Carrying a lower bound's operators from one geometry to the next: 7 electrons in 6 orbitals of the radical C=[C]N(C)NC with its C1–C2 bond stretched to 2.25 Å

The radical C₄H₉N₂ (SMILES C=[C]N(C)NC, with its heavy atoms numbered from the left), with its C1–C2 bond stretched from 1.32 to 2.25 Å. Bond lengths in Å: C1–H8 1.09. We keep 7 electrons in 6 localized ROHF/6-31G orbitals of the doublet, and freeze the other 40. Filled in the mean field: 1 = σ(C1–H8), 2 = sp(C2), 3 = σ(C1–C2). Half filled: 4 = p(C1). Empty: 5 = σ*(C1–C2), 6 = σ*(C1–H8).

Let a_p and b_p remove an up and a down electron from orbital p, and E_pq = a_p†a_q + b_p†b_q. Then H = Σ h_pq E_pq + ½ Σ (pq|rs) (E_pq E_rs − δ_qr E_ps) is defined by these rounded integrals, with h_pq = h_qp and (pq|rs) = (qp|rs) = (rs|pq). Any others are set to zero. That can drop small repulsion integrals, apart from their mean field, which we add to h. With that and the rounding, this H is only a model of the active space. Energies are in millihartree.
h11 = −2857, h22 = −2442, h33 = −2638, h44 = −2467, h55 = −2409, h66 = −1970, h12 = 16, h13 = −133, h14 = −17, h15 = −57, h16 = −275, h23 = −175, h24 = −19, h25 = 129, h26 = 8, h34 = −30, h35 = −144, h36 = −3, h45 = −10, h56 = −10
(11|11) = 683, (11|22) = 188, (11|33) = 345, (11|44) = 472, (11|55) = 332, (11|66) = 633, (22|22) = 657, (22|33) = 364, (22|44) = 226, (22|55) = 434, (22|66) = 191, (33|33) = 481, (33|44) = 396, (33|55) = 470, (33|66) = 348, (44|44) = 551, (44|55) = 376, (44|66) = 464, (55|55) = 510, (55|66) = 336, (66|66) = 635
(13|13) = 17, (14|14) = 44, (15|15) = 20, (16|16) = 154, (23|23) = 27, (25|25) = 44, (34|34) = 33, (35|35) = 155, (36|36) = 18, (45|45) = 20, (46|46) = 26, (56|56) = 18
(11|13) = 10, (11|15) = −21, (11|16) = 5, (11|23) = 9, (11|24) = 12, (11|25) = −22, (11|26) = −11, (11|35) = 116, (11|36) = 36, (11|45) = 5, (11|56) = 6, (22|14) = 5, (22|15) = 24, (22|16) = 25, (22|23) = −6, (22|24) = −21, (22|25) = 12, (22|26) = 20, (22|34) = 12, (22|35) = −126, (22|36) = −17, (33|12) = −6, (33|13) = 24, (33|15) = 28, (33|16) = 69, (33|23) = 33, (33|25) = −39, (33|35) = 29, (33|36) = −8, (33|56) = −5, (44|13) = 23, (44|14) = 7, (44|16) = 105, (44|23) = 15, (44|24) = 15, (44|25) = −25, (44|26) = −6, (44|34) = 6, (44|35) = 130, (44|45) = 10, (44|56) = −18, (55|12) = −6, (55|13) = 14, (55|15) = 25, (55|16) = 71, (55|23) = 26, (55|25) = −34, (55|26) = 5, (55|34) = 6, (55|35) = −21, (55|36) = −11, (55|56) = −6, (66|15) = −22, (66|16) = −11, (66|23) = 9, (66|24) = 12, (66|25) = −22, (66|26) = −11, (66|35) = 119, (66|36) = 28, (66|45) = 6
(13|15) = 15, (13|16) = 21, (13|35) = 18, (13|36) = 9, (13|56) = 9, (14|34) = 21, (14|45) = 12, (14|46) = 28, (15|16) = 12, (15|35) = −5, (15|36) = 7, (15|56) = 11, (16|25) = −5, (16|35) = 40, (16|36) = −13, (16|56) = −17, (23|25) = −33, (23|35) = −5, (24|35) = 12, (26|35) = −8, (34|45) = 23, (34|46) = 11, (35|36) = 5, (35|56) = −11, (36|56) = 16, (45|46) = 6

E₀ is the lowest energy of this finite-basis H for 7 electrons with total spin 1/2. ⟨H⟩ is linear in the moments γ_pq = ⟨E_pq⟩ and Γ(pq|rs) = ⟨E_pq E_rs⟩ − δ_qr γ_ps, the spin-free one- and two-electron reduced density matrices (RDMs). As H is real, we can take the state to be real, with γ_pq = γ_qp and Γ(pq|rs) = Γ(rs|pq) = Γ(qp|sr). Minimizing ⟨H⟩ over all values of the moments that meet a chosen set of necessary conditions is a semidefinite program, and gives a lower bound (the variational 2-RDM method, or bootstrap).

Our operators are the excitations E_pq, the triplet excitations M_pq = √6 b_p†a_q, the singlet pairs S_pq = b_q a_p + b_p a_q, the triplet pairs T_pq = √6 a_q a_p, the hole pairs S† and T†, and c_p = √2 a_p and c†. The square roots only clear fractions. Averaging a state over all directions of its spin leaves γ and Γ unchanged, so we always do so, for trial states too. Then γ and Γ determine the averages of our operators' products. Normal ordering gives
⟨E_pq†E_rs⟩ = δ_pr γ_qs + Γ(qp|rs)
⟨M_pq†M_rs⟩ = 3δ_pr γ_qs − Γ(qp|rs) − 2Γ(qs|rp)
⟨S_pq†S_rs⟩ = Γ(pr|qs) + Γ(ps|qr)
⟨T_pq†T_rs⟩ = Γ(pr|qs) − Γ(ps|qr)
For holes, add 2δ_pq w_rs + 2δ_rs w_pq − δ_ps w_rq − δ_rq w_ps to each Γ(pq|rs), where w = δ − γ.

The N-representability conditions that we impose are:
- Sum rules, two for the number of electrons and one for the total spin: Σ γ_pp = 7, Σ_r Γ(pq|rr) = 6γ_pq and Σ Γ(pq|qp) = −12.
- Box bounds: 0 ≤ γ_pp ≤ 2, 0 ≤ Γ(pp|qq) ≤ 4, and any other γ is within ±1 and Γ within ±2.
- ⟨A†A⟩ ≥ 0 for each single operator A above.
- The square O†O has ⟨O†O⟩ ≥ 0 for every real combination O of the operators in a chosen basis, so that their moment matrix ⟨A†B⟩ is positive semidefinite. It has a block for each type of operator, and the constant 1 counts as type E. Complete blocks give the P (S, T), Q (S†, T†) and G (E, M) conditions.

This H is small enough to diagonalize, so we do that first. To make a trial state, we take the main kets of the exact lowest state, and optimize and round their amplitudes. This trial state, which we don't normalize, gives an upper bound. In its kets, pq creates the singlet pair a_p†b_q† + a_q†b_p†, pp creates a_p†b_p†, and a lone p creates a_p†.
ψ = 100|11 22 33 4⟩ − 25|11 22 55 4⟩ + 13|11 22 45 3⟩ − 9|22 33 66 4⟩ + 4|11 22 35 4⟩ − 4|11 23 55 4⟩ − 4|11 33 55 4⟩ − 4|14 22 33 6⟩ + 3|11 24 33 5⟩ − 2|13 22 55 4⟩ − 2|16 22 33 4⟩ − 2|16 22 35 4⟩ + 2|22 55 66 4⟩ + |11 22 46 3⟩ − |11 22 56 4⟩ + |11 26 35 4⟩ + |11 35 44 2⟩ − |13 22 66 4⟩ − |15 22 36 4⟩ − |22 33 55 4⟩ − |22 33 56 4⟩ − |22 45 66 3⟩ − |22 46 55 1⟩
Its energy is U ≈ −10972.746, and its correlation energy, counted from its first ket, is 64. The orbitals hold 1.98, 1.99, 1.86, 1.00, 0.15 and 0.02 electrons. By the gap we mean U minus the lower bound, and by a gain or loss a rise or fall of the lower bound. We also solve with complete blocks beforehand, and use that bound and E₀ to judge our progress and decide when to stop.

We start from the 97 operators that come nearest to annihilating ψ, and add 7 by a quick search that, after each solve, takes the candidate with the highest estimated gain per operator. That gives this basis:
Block E: all but the constant, E11, E33, E41, E42, E43, E51, E52, E54, E62 and E64
Block M: all but M41, M42, M43, M51, M52, M53, M54, M61, M62, M63 and M64
Block S: all but S11, S12, S13, S14, S22, S23, S24, S33 and S34
Block S†: all but S36†, S45†, S46†, S56† and S66†
Block T: all but T12, T13, T14, T23, T24 and T34
Block T†: all but T36†, T45†, T46† and T56†
Block c: c5, c6
Block c†: c1†, c2†, c3†
The bound is then −11055.3.

At each step we look for single operators or small groups that would rule out the current minimizer, and shortlist them, mainly by cheap estimates that use ψ. We try each candidate by solving again, and keep the one that raises the bound most per operator. Those that we show or work through are picked afterwards: the winner, and a sample that favours large gains and violations. Choices are made before rounding, and ties or very near ties are broken arbitrarily. Gains, losses and computed bounds follow from the rounded gaps, so a very small gain or loss shows as zero. Moments, matrix entries, weights and other diagnostics are each rounded from unrounded values, so they can disagree in the last digits, or show as zero when small. Numbers are computed in floating point unless they are called proved. Proved bounds are rounded outwards, and the windows between them come from the printed numbers, as do percentages. By the minimizer we mean the optimal moments, taken near their analytic centre if they aren't unique.

The dual solution is a certificate: it writes ⟨H⟩ as the bound plus nonnegative terms, such as weighted squares. A term's slack is its value in ψ, so the slacks add up to the gap and show where the bound, or ψ, falls short. In a tight certificate, an operator's square can therefore have a large weight only if the operator nearly annihilates ψ. A certificate's split into squares isn't unique, so squares that we quote in different places can come from different splits. If a square averages to −v at the minimizer, forcing it up to zero should raise the bound by about kv²/2, where k is its stiffness. A new operator often gains more than that, since it allows other squares too. One extra solve gives the stiffness of every square: 1/k = gᵀ(∇²Φ)⁻¹g, where g is the gradient of that average with respect to the independent moments, and Φ = −μ Σ log det is the interior-point solver's barrier, summed over the blocks and scalar inequalities, at the central path's point with μ = gap/200.

Step 1. The gap is 82.6. We try 30 candidates, and show 10.
Terms with most slack, taking at most one from each block: the square of M16 + 0.83 M35 − 0.7 M44 + 0.44 M15 + … with weight 20 has 23; the square of E16 + 0.27 E61 + 0.2 E35 + 0.13 E15 + … with weight 280 has 19.
The off-diagonal moments that lower the minimizer's energy most, relative to ψ, are Γ(16|16) = −0.47 (−0.18 in ψ; coefficient 154 in ⟨H⟩, counting every term with this moment), Γ(35|35) = −0.59 (−0.45 in ψ; coefficient 155 in ⟨H⟩), Γ(22|35) = 0.01 (−0.07 in ψ; coefficient −252 in ⟨H⟩) and Γ(34|45) = −0.61 (−0.21 in ψ; coefficient 46 in ⟨H⟩).
add | lowest eigenvector of the enlarged matrix | eigenvalue −v | eigenvector's square in ψ | k | kv²/2 | gain
E11 | 0.5 E11 − 0.5 E22 + 0.4 E66 − 0.3 E55 + … | −0.21 | 0.026 | 390 | 8.6 | 22.9
E33 | 0.4 E33 − 0.4 E44 + 0.4 E55 + 0.4 E16 + … | −0.12 | 0.036 | 300 | 2.2 | 5.8
E43 | 0.8 E45 + 0.5 E43 − 0.2 E35 + 0.2 E46 + … | −0.35 | 0.12 | 36 | 2.2 | 9.3
E64 | 0.7 E14 + 0.5 E34 + 0.3 E64 + 0.2 E45 + … | −0.11 | 0.11 | 70 | 0.4 | 3.8
M51 | 0.6 M36 + 0.6 M16 − 0.2 M44 − 0.1 M51 + … | −0.047 | 0.16 | 120 | 0.1 | 1.0
S11 | 0.9 S66 + 0.3 S11 + 0.2 S56 + 0.1 S44 + … | −0.24 | 0.11 | 380 | 11 | 12.7
S11, S33 | 0.8 S66 + 0.5 S55 + 0.3 S33 + 0.2 S11 + … | −0.42 | 0.15 | 10 | 0.9 | 15.9
S45† | 0.6 S34† + 0.5 S45† − 0.4 S33† + 0.3 S23† + … | −0.44 | 0.18 | 1.4 | 0.1 | 9.1
S66† | 0.8 S11† + 0.4 S33† + 0.3 S66† + 0.2 S55† + … | −0.30 | 0.16 | 130 | 5.9 | 17.7
T36† | 0.7 T16† + 0.5 T35† + 0.3 T15† + 0.3 T36† + … | −0.077 | 0.045 | 270 | 0.8 | 2.7
We keep E11, which counts the electrons in σ(C1–H8). The sum E11 + E66 counts the electrons in σ(C1–H8) and σ*(C1–H8) together, and that number fluctuates much less than its parts: its variance is 0.0022 in ψ, against 0.036 for E11 alone. The new certificate has E11 in the square of E22 − 0.95 E66 − 0.88 E35 − 0.81 E11 − 0.35 E53 + …, with weight 91, and its cross terms with E11 supply 182 of the coefficient 232 of Γ(11|35) in ⟨H⟩.

Step 2. The gap is 59.7. We try 24 candidates, and show 12.
(a) The minimizer has Γ(11|11) = 1.890 (1.98 in ψ), Γ(16|16) = −0.38 (−0.18 in ψ; coefficient 154 in ⟨H⟩), γ11 = 1.942, γ66 = 0.06 and Γ(66|66) = 0.01. For O = S11† + 0.2 S66†,
⟨O†O⟩ = [4 − 4γ11 + 2Γ(11|11)] + 0.04[4 − 4γ66 + 2Γ(66|66)] + 0.8Γ(16|16) = 0.012 + 0.151 − 0.304 = −0.141, against 0.050 in ψ.
Adding S66† would give the enlarged matrix the lowest eigenvalue −0.16, whose eigenvector's square has stiffness 420, which suggests a gain of 5.4. It gains 11.8.
(b) The minimizer has γ66 = 0.060, Γ(11|66) = 0.032 and Γ(16|61) = 0.02. For O = M16 − 0.2 M61,
⟨O†O⟩ = [3γ66 − 2Γ(11|66) − Γ(16|61)] + 0.04[3γ11 − 2Γ(11|66) − Γ(16|61)] + 1.2Γ(16|16) = 0.096 + 0.230 − 0.456 = −0.130, against 0.080 in ψ.
Adding M61 would give eigenvalue −0.24 and stiffness 41, so we expect 1.2. It gains 11.8.
(c) The minimizer has Γ(11|55) = 0.42 (0.30 in ψ) and Γ(22|55) = 0.43 (0.29 in ψ). For A = M15, B = M25 and C = M63,
⟨A†A⟩ = 3γ55 − 2Γ(11|55) − Γ(15|51) = 0.021
⟨A†B⟩ = −2Γ(12|55) − Γ(15|52) = 0.002, ⟨B†B⟩ = 3γ55 − 2Γ(22|55) − Γ(25|52) = 0.03
⟨A†C⟩ = −Γ(15|36) − 2Γ(16|35) = 0.39, ⟨B†C⟩ = −Γ(25|36) − 2Γ(26|35) = −0.29, ⟨C†C⟩ = 3γ33 − 2Γ(33|66) − Γ(36|63) = 5.17
So O = A − 0.6B − 0.1C has ⟨O†O⟩ = −0.032, against 0.038 in ψ.
Adding M63 would give eigenvalue −0.063 and stiffness 15, so we expect less than 0.1. It gains 1.1.
Gains from other candidates: the constant → 11.3; E33 → 11.3; E43 → 9.6; M51 → 1.3; M52 → 1.4; M53 → 7.6; S33 → 3.2; S34 → 6.6; S45† → 10.4.
We keep S66†, which puts a singlet pair into σ*(C1–H8). To see why S11† and S66† go together, note that S11†|22 33 66 4⟩ = S66†|11 22 33 4⟩. These kets have amplitudes −9 and 100 in ψ, so they cancel in S11† + 0.09 S66†. Its square averages to 0.0014 in ψ, against 0.032 for S11† alone. The new certificate has S66† in the square of S11† − 0.26 S16† − 0.23 S13† + 0.15 S66† + …, with weight 120, and its cross terms with S66† supply 74 of the coefficient 154 of Γ(16|16) in ⟨H⟩.

In tables, O combines the new operators, and perhaps some already in the basis, so that its square has a negative average at the minimizer.

Steps 3 to 8, showing only what we keep:
step | gap | add | O | ⟨O†O⟩ | in ψ | gain
3 | 47.9 | S45† | S34† + 0.5 S45† | −0.32 | 0.12 | 8.1
4 | 39.8 | 1 | E66 + 0.8 E11 − 1.6 | −0.026 | 0.0031 | 8.6
5 | 31.2 | M61 | M16 − 0.1 M44 − 0.1 M61 | −0.047 | 0.014 | 6.0
6 | 25.16 | M53 | M35 − 0.3 M53 − 0.2 M44 | −0.066 | 0.072 | 4.50
7 | 20.66 | E43 | E45 + 0.7 E46 + 0.4 E43 | −0.15 | 0.070 | 2.53
8 | 18.13 | S46† | S14† + 0.1 S46† | −0.017 | 0.010 | 1.54

With 8 operators added, the gap is 16.59. We stop here, and accept this gap against the 9.24 that complete blocks would leave. We try removing each operator in turn, and drop 34 that add little. We keep these, with a gap of 17.92:
Block E: all but E14, E33, E41, E42, E51, E52, E54, E62 and E64
Block M: all but M12, M14, M26, M41, M42, M43, M45, M46, M51, M52, M54, M62, M63 and M64
Block S: S35, S36, S44, S55, S56, S66
Block S†: all but S12†, S36† and S56†
Block T†: T24†, T25†, T34†, T35†

The sum-of-squares certificate for the conditions that we chose, rounded to rational numbers and verified in exact arithmetic, proves E₀ ≥ −10990.67. These are some of its main squares:
weight | operator | slack
316 | E66 + 0.94 E11 + 0.3 E35 − 1.98 + … | 1.4
279 | E16 + 0.22 E35 − 0.15 E22 + 0.18 + … | 1.3
103 | E35 + 0.59 E44 − 0.46 E22 + 0.36 + … | 1.0
26 | M35 + 0.42 M25 + 0.35 M23 − 0.22 M53 + … | 0.5
The sum E11 + E66 counts the electrons in σ(C1–H8) and σ*(C1–H8) together, and that number fluctuates much less than its parts: its variance is 0.0022 in ψ, against 0.036 for E66 alone.
Since E16 takes an electron from the nearly empty σ*(C1–H8), it nearly annihilates ψ, and its square averages to only 0.018 there.
Note that E44|11 22 33 4⟩ = 0.5 E22|11 22 33 4⟩. So this ket of ψ is annihilated by E44 − 0.5 E22. Its square averages to 0.003 in ψ, against 1.0 for E44 alone.

With the trial state, we have proved −10990.67 ≤ E₀ ≤ −10972.74, a window of 17.93, or 28% of ψ's correlation energy. Our earlier diagonalization gave E₀ ≈ −10974.14, so the lower bound is off by 16.53 and the upper by 1.40.

The next geometry: 7 electrons in 6 orbitals of the radical C=[C]N(C)NC with its C1–C2 bond stretched to 3.35 Å. We number each geometry's orbitals to match the last as well as we can, by their names, integrals and mean-field density, and carry each operator over by those numbers. H now has these integrals:
h11 = −2621, h22 = −2217, h33 = −2346, h44 = −2271, h55 = −2042, h66 = −1818, h12 = 19, h13 = −230, h14 = −6, h15 = 26, h16 = −246, h23 = −51, h24 = 2, h25 = 76, h26 = −6, h34 = −24, h35 = −200, h36 = −68, h45 = −4, h56 = 5
(11|11) = 642, (11|22) = 154, (11|33) = 341, (11|44) = 454, (11|55) = 244, (11|66) = 614, (22|22) = 645, (22|33) = 275, (22|44) = 164, (22|55) = 450, (22|66) = 146, (33|33) = 439, (33|44) = 411, (33|55) = 347, (33|66) = 358, (44|44) = 552, (44|55) = 269, (44|66) = 466, (55|55) = 435, (55|66) = 245, (66|66) = 632
(12|12) = 3, (13|13) = 26, (14|14) = 35, (15|15) = 23, (16|16) = 153, (23|23) = 23, (25|25) = 70, (34|34) = 55, (35|35) = 137, (36|36) = 23, (45|45) = 13, (46|46) = 26, (56|56) = 12
(11|13) = 71, (11|14) = −3, (11|15) = −58, (11|16) = −10, (11|23) = 6, (11|25) = −13, (11|34) = 3, (11|35) = 102, (11|36) = 39, (11|45) = −7, (11|46) = 3, (11|56) = 9, (22|13) = −33, (22|14) = 3, (22|15) = 55, (22|16) = 16, (22|23) = −10, (22|24) = −3, (22|25) = 5, (22|26) = 6, (22|35) = −138, (22|36) = −8, (22|45) = 10, (33|12) = −4, (33|13) = 18, (33|16) = 78, (33|23) = 10, (33|25) = −19, (33|34) = 5, (33|35) = 98, (33|36) = 3, (33|46) = −3, (33|56) = −10, (44|12) = −3, (44|13) = 46, (44|14) = 3, (44|15) = −35, (44|16) = 102, (44|23) = 7, (44|25) = −15, (44|34) = 13, (44|35) = 141, (44|36) = 21, (44|45) = −6, (44|56) = −15, (55|13) = −13, (55|15) = 33, (55|16) = 43, (55|23) = 4, (55|25) = −15, (55|26) = 3, (55|35) = −52, (55|45) = 5, (55|56) = −5, (66|13) = 63, (66|14) = −3, (66|15) = −57, (66|16) = −13, (66|23) = 6, (66|25) = −13, (66|26) = −3, (66|34) = 4, (66|35) = 119, (66|36) = 32, (66|45) = −7, (66|56) = 6
(12|23) = −8, (12|25) = 13, (13|15) = −4, (13|16) = 9, (13|35) = 27, (13|36) = 21, (13|56) = 9, (14|34) = 26, (14|45) = 5, (14|46) = 25, (15|16) = 5, (15|35) = −31, (15|36) = 3, (15|56) = 6, (16|35) = 38, (16|36) = 9, (16|46) = −3, (16|56) = −23, (23|25) = −39, (23|35) = 4, (25|35) = −4, (26|35) = −3, (34|35) = 3, (34|45) = 23, (34|46) = 19, (35|36) = 5, (35|45) = −6, (35|56) = −7, (36|56) = 11, (45|46) = 4

As before, we first diagonalize H, solve with complete blocks, and make a trial state:
ψ = 100|11 22 33 4⟩ − 35|11 22 55 4⟩ + 29|11 22 45 3⟩ − 12|13 22 55 4⟩ − 10|22 33 45 1⟩ − 9|22 33 66 4⟩ − 6|11 33 55 4⟩ − 5|22 33 55 4⟩ − 4|11 23 55 4⟩ + 3|11 24 33 5⟩ − 3|14 22 33 6⟩ − 3|22 45 66 3⟩ + 3|22 55 66 4⟩ + 2|11 22 46 3⟩ − 2|11 22 55 3⟩ + 2|14 22 55 6⟩ − 2|16 22 35 4⟩ + |12 33 55 4⟩ − |14 22 56 3⟩ + |22 33 45 6⟩
Its energy is U ≈ −10057.157, and its correlation energy, counted from its first ket, is 88. The orbitals hold 1.94, 1.99, 1.67, 1.00, 0.38 and 0.02 electrons.

With the same 78 operators, the bound is −10092.0 and the gap is 34.8. This is what removing some of them would lose, for the last H and for this one:
operator | loss before | loss now
1 | 9.84 | 5.2
E21 | 4.84 | 7.0
E36 | 1.81 | 1.5
E65 | 2.31 | 0.9
M55 | 0.69 | 1.0
S36 | 0.18 | 1.8
S56 | 23.9 | 15.9
S25† | 0.89 | 1.4
S26† | 0.18 | 0.5
S46† | 1.63 | 3.1

Step 1. The gap is 34.8. We try 29 candidates, and show 7.
Terms with most slack: the square of E35 − 0.98 E22 + 0.97 E66 + 0.78 E44 + … with weight 77 has 10; the square of M13 − M15 − 0.73 M66 + 0.54 M31 + … with weight 15 has 5.
add | eigenvector | −v | in ψ | k | kv²/2 | gain
E14 | 0.7 E14 − 0.5 E66 + 0.3 E55 − 0.2 E35 + … | −0.39 | 0.039 | 23 | 1.7 | 2.5
E51 | 0.6 E35 − 0.4 E55 − 0.3 E15 − 0.2 E51 + … | −0.059 | 0.048 | 130 | 0.2 | 11.0
M46 | 0.7 M46 + 0.7 M16 − 0.2 M15 + 0.09 M55 + … | −0.66 | 0.031 | 9.4 | 2.0 | 1.6
S13, S33 | 0.8 S55 + 0.4 S66 + 0.3 S33 − 0.2 S13 + … | −0.26 | 0.044 | 77 | 2.6 | 4.1
S46 | 0.7 S46 − 0.5 S35 + 0.5 S55 − 0.2 S66 + … | −0.049 | 0.056 | 41 | <0.1 | 0.1
S36† | 0.8 S16† + 0.4 S36† + 0.3 S44† + 0.2 S11† + … | −0.061 | 0.024 | 480 | 0.9 | 2.0
T13†, T15†, T45† | 0.6 T13† − 0.5 T34† − 0.5 T15† − 0.3 T45† + … | −0.37 | 0.13 | 8.5 | 0.6 | 1.0
We keep E51, which moves an electron from σ(C1–H8) to σ*(C1–C2).

Step 2. The gap is 23.79. We try 30 candidates, and show 10.
Slack in each block or other part of the certificate, leaving out any that rounds to zero: E 10.8, M 6.7, S 0.4, S† 5.8, T† 0.1.
(a) The minimizer has Γ(14|66) = 0.284 (0.00 in ψ; coefficient −6 in ⟨H⟩), γ11 = 1.92, γ16 = 0.01, γ66 = 0.028, Γ(14|41) = −0.94, Γ(14|46) = −0.09, Γ(46|64) = −0.01, Γ(46|66) = 0.005 and Γ(66|66) = 0.026. For O = E66 − 0.5 E46 − 0.3 E41,
⟨O†O⟩ = [γ66 + Γ(66|66)] + 0.25[γ66 + Γ(46|64)] + 0.09[γ11 + Γ(14|41)] − Γ(46|66) − 0.6Γ(14|66) + 0.3[γ16 + Γ(14|46)] = 0.054 + 0.005 + 0.088 − 0.005 − 0.170 − 0.024 = −0.052, against 0.12 in ψ.
Adding E41 would give eigenvalue −0.16 and stiffness 34, so we expect 0.44. It gains 1.20.
(b) The minimizer has Γ(14|64) = −0.04 (0.00 in ψ; coefficient 50 in ⟨H⟩). For A = S16†, B = S36† and C = S44†,
⟨A†A⟩ = 2 − γ11 − γ66 + Γ(11|66) + Γ(16|61) = 0.054
⟨A†B⟩ = −γ13 + Γ(13|66) + Γ(16|63) = −0.134, ⟨B†B⟩ = 2 − γ33 − γ66 + Γ(33|66) + Γ(36|63) = 0.34
⟨A†C⟩ = 2Γ(14|64) = −0.071, ⟨B†C⟩ = 2Γ(34|64) = −0.02, ⟨C†C⟩ = 4 − 4γ44 + 2Γ(44|44) = 0.16
So O = A + 0.4B + 0.4C has ⟨O†O⟩ = −0.036, against 0.0051 in ψ.
Adding S36† would give eigenvalue −0.049 and stiffness 1000, so we expect 1.2. It gains 1.60.
(c) The minimizer has γ44 = 0.98. For O = E14 − E66,
⟨O†O⟩ = [γ44 + Γ(14|41)] + [γ66 + Γ(66|66)] − 2Γ(14|66) = 0.04 + 0.05 − 0.57 = −0.48, against 0.069 in ψ.
Adding E14 would give eigenvalue −0.38 and stiffness 25, so we expect 1.8. It gains 2.46.
Gains from other candidates: M26 → 0.16; M41 → 0.94; M46 → 1.55; S13, S33 and S45 → 3.35; S16 → 0.91; S33 → 1.36; S12† → 0.52.
We keep E14, which moves an electron from p(C1) to σ(C1–H8). Note that E14|13 22 55 4⟩ = −E34|11 22 55 4⟩. These kets have amplitudes −12 and −35 in ψ, so they cancel in E14 + 0.34 E34. Its square averages to 0.014 in ψ, against 0.033 for E14 alone. The new certificate has E14 in the square of E46 + 0.67 E14 + 0.25 E34 − 0.15 E66 + …, with weight 30, and its cross terms with E14 supply all of the coefficient −6 of Γ(14|66) in ⟨H⟩.

Step 3. The gap is 21.33. We try 30 candidates, and show 10.
(a) The minimizer has Γ(66|66) = 0.026 (0.016 in ψ) and Γ(26|66) = 0.005 (0.000 in ψ; coefficient −6 in ⟨H⟩). For A = M66 and B = M26,
⟨A†A⟩ = 3γ66 − 3Γ(66|66) = 0.006
⟨A†B⟩ = −3Γ(26|66) = −0.0146, ⟨B†B⟩ = 3γ66 − 2Γ(22|66) − Γ(26|62) = 0.010
So O = A + 0.9B has ⟨O†O⟩ = −0.012, against 0.013 in ψ.
Adding M26 would give eigenvalue −0.028 and stiffness 120, so we expect 0.05. It gains 0.17.
(b) The minimizer has γ14 = 0.07 (0.00 in ψ; coefficient −12 in ⟨H⟩) and Γ(11|33) = 3.19 (3.25 in ψ). For A = T13†, B = T34† and C = T45†,
⟨A†A⟩ = 6 − 3γ11 − 3γ33 + Γ(11|33) − Γ(13|31) = 0.013
⟨A†B⟩ = 3γ14 + Γ(13|34) − Γ(14|33) = 0.084, ⟨B†B⟩ = 6 − 3γ33 − 3γ44 + Γ(33|44) − Γ(34|43) = 0.38
⟨A†C⟩ = Γ(14|35) − Γ(15|34) = 0.12, ⟨B†C⟩ = 3γ35 + Γ(34|45) − Γ(35|44) = −0.48, ⟨C†C⟩ = 6 − 3γ44 − 3γ55 + Γ(44|55) − Γ(45|54) = 2.33
So O = A − 0.3B − 0.1C has ⟨O†O⟩ = −0.033, against 0.040 in ψ.
Adding T13† and T45† would give eigenvalue −0.041 and stiffness 48, so we expect 0.04. They gain 0.08, and separately they gain 0.03 and 0.01.
(c) The minimizer has Γ(55|55) = 0.13 (0.24 in ψ), Γ(36|36) = −0.17 (0.00 in ψ; coefficient 23 in ⟨H⟩), Γ(56|56) = −0.019 (0.007 in ψ; coefficient 12 in ⟨H⟩), Γ(33|33) = 1.54, Γ(35|35) = −0.51 and Γ(66|66) = 0.03. For O = S55 + 0.8 S66 + 0.4 S33,
⟨O†O⟩ = 2Γ(55|55) + 1.28Γ(66|66) + 0.32Γ(33|33) + 3.2Γ(56|56) + 1.6Γ(35|35) + 1.28Γ(36|36) = 0.26 + 0.04 + 0.49 − 0.06 − 0.82 − 0.22 = −0.31, against 0.17 in ψ.
Adding S33 would give eigenvalue −0.17 and stiffness 77, so we expect 1.1. It gains 1.50.
Gains from other candidates: E64 → 0.82; M43 → 0.06; M46 → 0.28; M63 → 0.36; S11, S13 and S33 → 3.94; S56† → 0.23; T12† → 0.14.
We keep S33, which takes a singlet pair from σ(C1–C2). Note that S55|11 22 55 4⟩ = S33|11 22 33 4⟩. These kets have amplitudes −35 and 100 in ψ, so they cancel in S55 + 0.35 S33. Its square averages to 0.12 in ψ, against 0.48 for S55 alone. The new certificate has S33 in the square of S55 + 0.68 S66 − 0.39 S35 + 0.35 S33 + …, with weight 10, and its cross terms with S33 supply 9.1 of the coefficient 23 of Γ(36|36) in ⟨H⟩.

Step 4. The gap is 19.83. We try 30 candidates.
As a check, we then solve for each operator not yet in block M, with these gains: M12 → 0.06; M14 → 0.33; M26 → 0.18; M41 → 0.11; M42 → 0.04; M43 → 0.02; M45 → 0.36; M46 → 0.19; M51 → 0.65; M52 → 0.24; M54 → 0.07; M62 → 0.04; M63 → 0.20; M64 → 0.30.
And for each not yet in block S: S11 → 1.13; S12 → 0.01; S13 → 1.27; S14 → 0.18; S15 → 0.41; S16 → 0.29; S22 → 0.10; S23 → 0.28; S24 → 0.00; S25 → 0.26; S26 → 0.03; S34 → 0.21; S45 → 0.36; S46 → 0.03.
And for each not yet in block T†: T12† → 0.11; T13† → 0.04; T14† → 0.00; T15† → 0.01; T16† → 0.00; T23† → 0.23; T26† → 0.06; T36† → 0.00; T45† → 0.01; T46† → 0.00; T56† → 0.00.
The best of these is also the best of our candidates. We keep S13, which takes a singlet pair from σ(C1–H8) and σ(C1–C2). The new certificate has S13 in the square of S55 − 0.52 S36 − 0.45 S35 − 0.22 S13 + …, with weight 17, and its cross terms with S13 supply −15 of the coefficient −62 of Γ(15|35) in ⟨H⟩.

With 4 operators added, the gap is 18.56. We stop here, and accept this gap against the 10.25 that complete blocks would leave. We try removing each operator in turn, and drop E12, E21, E24, M24, M34, S26†, T24† and T34†, which add little. The gap is then 19.70.

The sum-of-squares certificate for the conditions that we chose, rounded to rational numbers and verified in exact arithmetic, proves E₀ ≥ −10076.87. These are some of its main squares:
weight | operator | slack
274 | E16 − 0.46 E11 − 0.45 E66 + 1.16 + … | 0.8
203 | E66 + 0.95 E11 − 0.43 E22 − 1.17 + … | 1.8
134 | M16 + 0.21 M36 − 0.18 M11 − 0.16 M66 + … | 1.6
52 | E22 − 0.91 E35 − 0.79 E44 − 1.69 + … | 2.1

With the trial state, we have proved −10076.87 ≤ E₀ ≤ −10057.15, a window of 19.72, or 22% of ψ's correlation energy. Our earlier diagonalization gave E₀ ≈ −10058.57, so the lower bound is off by 18.30 and the upper by 1.42.

Here is a summary, with the gap that each H has if we give it the final basis, or complete blocks:
C1–C2 in Å | gap at first | added | dropped | kept | gap then | with the final basis | with complete blocks
2.25 | 82.6 | 8 | 34 | 78 | 17.92 | 28.62 | 9.24
3.35 | 34.8 | 4 | 8 | 74 | 19.70 | 19.70 | 10.25